Bazley's matrices for the lowest S state of two particles of masses 3 and 1 around a charge 4

In the continuum, with a fixed nucleus, in units of 1/4 bohr and 16 hartree,
H = p₁²/6 + p₂²/2 − 1/r₁ − 1/r₂ + 1/(4r₁₂).
Bound E, the bottom of the spectrum with L = 0 and even parity.

Final and intermediate bounds are rounded outwards (lower ones down, upper ones up), with their coefficients rounded in the safe direction. Gaps come from the printed bounds.

1. No repulsion. The lowest S levels Eₖ are −2 (1s1s), −13/8 (1s2s), −14/9 (1s3s) and −49/32 (1s4s), with the continuum at −3/2, so E ≥ −2. The radial functions, before normalizing, are
1s of particle 1: e^(−3r); 1s of particle 2: e^(−r); 2s of particle 2: (2 − r)e^(−r/2); 3s of particle 2: (27 − 18r + 2r²)e^(−r/3).

2. The matrix B of r₁₂. With x < y the two radii, r₁₂'s Legendre series contains (x²/(3y) + y)P₀. Call the radial integrals Dₖ. For example, particle 1's 1s cloud, spherically averaged, lies at a mean distance r + 1/(9r) − (1/(9r) + 1/6)e^(−6r) from a point at radius r.
B₁₁ = D₀ = 205/128
B₁₂ = D₀ ≈ −0.538737
B₂₂ = D₀ ≈ 6.02663
B₁₃ = D₀ ≈ −0.233340
B₂₃ = D₀ ≈ −1.84372
B₃₃ = D₀ ≈ 13.5120

3. Projecting the repulsion. On any span of these states, 1/(4r₁₂) ≥ B⁻¹/4 by Cauchy–Schwarz, while states outside it keep at least the next bare level. With 1s1s alone, B₁₁ ≤ 1.6016 gives E ≥ min(−2 + 1/(4·1.6016), −13/8) = −7383/4004 ≥ −1.8440.
For more states, let M = 4B + diag(1/(Eₖ − e)). By Sylvester's law of inertia, the projected operator has as many levels below e as there are Eₖ < e, less the number of M's negative pivots. Each M below comes from the rounded B, and its pivots have the same signs with the exact B.
With 1s2s added, at e = −1.8399, above one bare level, M ≈ [0.16015, −2.154948; −2.154948, 28.75985] has pivots 0.16, −0.24. So E ≥ −1.8399.
With 1s3s added, at e = −1.8389, above one bare level, M ≈ [0.19893, −2.154948, −0.933360; −2.154948, 28.78160, −7.37488; −0.933360, −7.37488, 57.5773] has pivots 0.20, 5.44, −3.03. So E ≥ −1.8389.
Likewise, at e = −1.5802, above two bare levels, M ≈ [4.02416, −2.154948, −0.933360; −2.154948, 1.78509, −7.37488; −0.933360, −7.37488, 94.6251] has pivots 4.02, 0.63, −3.85, so the second S level is at least −1.5802.

4. A trial state. Couple the orbitals e^(−11r) (s) and e^(−3r) (s), which have ⟨p²⟩ = 121 and 9, and ⟨1/r⟩ = 11 and 3.
The first has the potential 1/r − (1/r + 11)e^(−22r), which over the second's radial density 108r²e^(−6r) gives F⁰ ≈ 3 − 0.137755 − 0.108236 ≈ 2.75401.
Multiplying the exponents by t gives ⟨H⟩ ≤ 24.66667t² − 13.31149t, whose minimum at t ≈ 0.2698 proves E ≤ −1.7959.

Result: −1.8389 ≤ E ≤ −1.7959. Relative to the trial energy's rise above step 1, 0.2041, the gaps are 23.6% (one state), 21.6% (two states) and 21.1% (three states). A large basis gives −1.7979 (uncertified), 0.041 above the lower bound and 0.002 below the upper. Removing the outer particle within this sector takes between 4.73 and 5.43 hartrees.